H in a slab of width 9, m = 1: a lower bound from the local energy, built term by term

An electron moves at distance r from a nucleus of charge 1 fixed at the origin. A hard wall confines it to −1 ≤ z ≤ 8. E is the lowest level with angular momentum 1 about the z axis. In atomic units
  H = −∇²/2 + V, with V = −1/r.
A large variational calculation gives E ≈ −0.052914 (computed). The task is to prove a lower bound without a basis set.

The configurations are |z| ≤ r with −1 ≤ z ≤ 8. The lowest state is unique and has no nodes beyond those that its symmetry forces, so it is χ times a function of r and z, where χ = x + iy. As ∇²χ = 0, ∇²(χf) = χΔf, where Δf = ∇²f + 2∇χ·∇f/χ. Then
  |∇r|² = 1, |∇z|² = 1, ∇r·∇z = z/r, Δr = 4/r, Δz = 0.

The local energy of φ = χ exp(−S) is
  W = Hφ/φ = V + ΔS/2 − |∇S|²/2.
For any state ψ of this form, integration by parts gives ⟨ψ|H − W|ψ⟩ = ∫|∇ψ − ψ∇φ/φ|²/2 ≥ 0, so E ≥ inf W (Barta's inequality). Here S must be finite inside the region. It may have cusps, but no kink across a surface, which would add a delta function to W. W is concave in the coefficients of S, so optimizing them is a convex problem with one constraint for each configuration, and only a few constraints are active. Adding a multiple of f to S changes W at the rate Δf/2 − ∇S·∇f. It can raise the best bound by at most its coefficient times the sum of these rates, weighted by the active constraints' Lagrange multipliers. Limits are for ε → 0⁺. Where W diverges, the constraint is that its leading coefficient is not negative, and the rates are those of that coefficient. The rates use the printed coefficients. Multipliers and optimized values are only computed. The multipliers add up to 1, apart from those where W diverges, and negligible ones are left out. “Proved” means that W ≥ the bound, with its denominators cleared, was verified rigorously for all configurations by Bernstein subdivision. Proved bounds are rounded down, and the gaps and their percentages come from the bounds and E as printed.

Start with S = αr + βz + γ ln(1 + z) + δ ln(8 − z), for which
  W = (2α − 1)/r − α²/2 − γ/(2(1 + z)²) − δ/(2(8 − z)²) − (β + γ/(1 + z) − δ/(8 − z))²/2 − αz(β + γ/(1 + z) − δ/(8 − z))/r.
With δ = −0.3, γ = −0.3, β = −0.06 and α = 0.51, E ≥ −0.118 is proved, which leaves a gap of 0.065 to the computed E.
At the optimum, the active constraints are:
  (1) r = 1/ε + 3, z = 3 (far away, at 90° to +z): W → −α²/2 − β²/2 − βγ/4 + βδ/5 − γ²/32 + γδ/20 − δ²/50 − γ/32 − δ/50, multiplier 0.75
  (2) r = 6.4, z = 6.4 (along +z): multiplier 0.19
  (3) r = 0.25, z = −0.25 (along −z): multiplier 0.06
Constraint (1) lies on r = 1/ε + z, where
  W → −α²/2 − γ/(2(1 + z)²) − δ/(2(8 − z)²) − (β + γ/(1 + z) − δ/(8 − z))²/2.

Each new term comes from a scan of simple ones, with constants sized from the variational wave function. Every candidate in turn is added, with all the coefficients roughly optimized, and one is picked by how much of the gap it closes, with a penalty for a long Δf. The other candidates shown are sampled afterwards, favouring those that gain, but leaving out any that beat it or nearly tie. Pairs of the candidates shown are tried too, though some may be skipped. A pair is kept only if it looks clearly better than those tried that include the term picked and have no tiny coefficient. The search also tries dropping a term that it added earlier, or changing any constant in it. These tries are reported only when they are adopted.

Round 1. About 50 candidates are tried for a term ηf, including these:
  f = 1/(3 + r + z), Δf = −12/(r(3 + r + z)³).
  f = ln(2 + r), Δf = 4/(r(2 + r)) − 1/(2 + r)².
  f = z³/(5 + r)², Δf = 6z/(5 + r)² − 20z³/(r(5 + r)³) + 6z³/(5 + r)⁴.
  f = z³/(2 + r)², Δf = 6z/(2 + r)² − 20z³/(r(2 + r)³) + 6z³/(2 + r)⁴.
With all the coefficients optimized again:
  f | rates at (1), (2), (3) | weighted sum | best η | bound
  1/(3 + r + z) | 0, 0.0045, −0.89 | −0.053 | −2.3 | −0.067
  ln(2 + r) | 0, −0.041, 3.0 | 0.17 | 0.68 | −0.077
  z³/(5 + r)² | 0, −0.44, −0.017 | −0.085 | −0.29 | −0.102
  z³/(2 + r)² | 0, −0.77, −0.063 | −0.15 | −0.18 | −0.102
Keep 1/(3 + r + z), so that S = αr + βz + γ ln(1 + z) + δ ln(8 − z) + η/(3 + r + z).
With η = −2, δ = −0.4, γ = −0.8, β = −0.075 and α = 0.398, E ≥ −0.0672 is proved, which leaves a gap of 0.014.
At the optimum, the active constraints are:
  (1) r = 5.9, z = 1.23 (at 78° to +z): multiplier 0.546
  (2) r = 5.4, z = 5.4 (along +z): multiplier 0.45
  (3) r = 0.68, z = −0.68 (along −z): multiplier 0.004
Constraint (2) lies on r = z, where
  W = (2α − 1)/z − γ/(2(1 + z)²) − 2η/(z(3 + 2z)²) + 4η/(3 + 2z)³ − δ/(2(8 − z)²) − (α + β + γ/(1 + z) − 2η/(3 + 2z)² − δ/(8 − z))²/2.

Round 2. About 50 candidates are tried for a term ζf, including these:
  f = z³/(20 + r)³, Δf = 6z/(20 + r)³ − 30z³/(r(20 + r)⁴) + 12z³/(20 + r)⁵.
  f = z⁴/(2 + r)², Δf = 12z²/(2 + r)² − 24z⁴/(r(2 + r)³) + 6z⁴/(2 + r)⁴.
  f = 1/(1 + r − z), Δf = −4/(r(1 + r − z)³).
  f = ln(30 + r² − z²), Δf = 8/(30 + r² − z²) − 4r²/(30 + r² − z²)² + 4z²/(30 + r² − z²)².
  f = z³/(20 + r)², Δf = 6z/(20 + r)² − 20z³/(r(20 + r)³) + 6z³/(20 + r)⁴.
  f = z²/(100 + r²), Δf = 2/(100 + r²) − 18z²/(100 + r²)² + 8r²z²/(100 + r²)³.
With all the coefficients optimized again:
  f | rates at (1), (2), (3) | weighted sum | best ζ | bound
  z³/(20 + r)³ | 0.00028, −0.0015, 0.00025 | −0.00052 | −16 | −0.0619
  z⁴/(2 + r)² | 0.17, −3.3, −0.24 | −1.4 | −0.0086 | −0.0602
  1/(1 + r − z) | 0.017, −0.37, 0.83 | −0.15 | −0.074 | −0.0645
  ln(30 + r² − z²) | −0.028, 0.13, 0.13 | 0.044 | 0.31 | −0.0611
  z³/(20 + r)² | 0.0072, −0.035, 0.0050 | −0.012 | −0.67 | −0.0617
  z²/(100 + r²) | 0.012, −0.031, −0.030 | −0.0075 | −0.91 | −0.0639
Keep z⁴/(2 + r)², so that S = αr + βz + γ ln(1 + z) + δ ln(8 − z) + η/(3 + r + z) + ζz⁴/(2 + r)².
With ζ = −0.009, η = −2.5, δ = −0.93, γ = −0.84, β = −0.14 and α = 0.404, E ≥ −0.0604 is proved, which leaves a gap of 0.0075.
At the optimum, the active constraints are:
  (1) r = 5, z = 3.1 (at 52° to +z): multiplier 0.684
  (2) r = 6.95, z = 1.05 (at 81° to +z): multiplier 0.27
  (3) r = 6.9, z = 6.9 (along +z): multiplier 0.04
  (4) r = 0.7, z = −0.7 (along −z): multiplier 0.006
Constraint (4) lies on r = −z, where
  W = −(18α − 2η − 9)/(9z) − γ/(2(1 + z)²) + 6ζz²/(2 − z)² + 12ζz³/(2 − z)³ + 3ζz⁴/(2 − z)⁴ − δ/(2(8 − z)²) − (α − β − γ/(1 + z) − 4ζz³/(2 − z)² − 2ζz⁴/(2 − z)³ + δ/(8 − z))²/2.

Round 3. Try other constants in the term 1/(3 + r + z), written as 1/(k + r + z):
  k = 0.5: −0.0587
  k = 1: −0.0584
  k = 10: −0.0683
  k = 20: −0.0723
Keep k = 1, so that S = αr + βz + γ ln(1 + z) + δ ln(8 − z) + η/(1 + r + z) + ζz⁴/(2 + r)².
With ζ = −0.01, η = −1, δ = −0.93, γ = −0.9, β = −0.116 and α = 0.405, E ≥ −0.0585 is proved, which leaves a gap of 0.0056.
At the optimum, the active constraints are:
  (1) r = 6, z = 4 (at 48° to +z): multiplier 0.73
  (2) r = 3.7, z = 0.3 (at 85° to +z): multiplier 0.25
  (3) r = 7.1, z = 7.1 (along +z): multiplier 0.02

Round 4. About 50 candidates are tried for a term κf, including these:
  f = z³/r², Δf = 6z/r² − 14z³/r⁴.
  f = r², Δf = 10. It makes ε²W → −2κ² at r = 1/ε, z = 0, so κ = 0.
  f = ln(100 + r² − z²), Δf = 8/(100 + r² − z²) − 4r²/(100 + r² − z²)² + 4z²/(100 + r² − z²)².
  f = 1/(3 + r + z).
The rates are left out, because not all their weighted sums are reliable.
With all the coefficients optimized again:
  f | best κ | bound
  z³/r² | −0.014 | −0.0580
  ln(100 + r² − z²) | 0.38 | −0.0565
  1/(3 + r + z) | −1.3 | −0.0582
Keep ln(100 + r² − z²), so that S = αr + βz + γ ln(1 + z) + δ ln(8 − z) + η/(1 + r + z) + ζz⁴/(2 + r)² + κ ln(100 + r² − z²).
With κ = 0.4, ζ = −0.008, η = −1.1, δ = −0.92, γ = −0.96, β = −0.0917 and α = 0.376, E ≥ −0.0567 is proved, which leaves a gap of 0.0038.

So far, S = 0.376r − 0.0917z − 0.96 ln(1 + z) − 0.92 ln(8 − z) − 1.1/(1 + r + z) − 0.008z⁴/(2 + r)² + 0.4 ln(100 + r² − z²)
gives E ≥ −0.0567. The gap is 5.8% of the first one. Optimized, all the terms give −0.0565, and leaving out one that was added earlier would give:
  without 1/(1 + r + z): −0.102
  without z⁴/(2 + r)²: −0.0613

The search went further. Those steps are left out, as each gained little or was not proved, but they did lead to a better bound. The best one proved is E ≥ −0.0562, which leaves a gap of 0.0033, and comes from
  S = 0.37r − 0.0972z − 0.953 ln(1 + z) − 0.93 ln(8 − z) − 0.6/(1 + r + z) − 0.008z⁴/(2 + r)² + 0.4 ln(100 + r² − z²) − 1/(3 + r + z).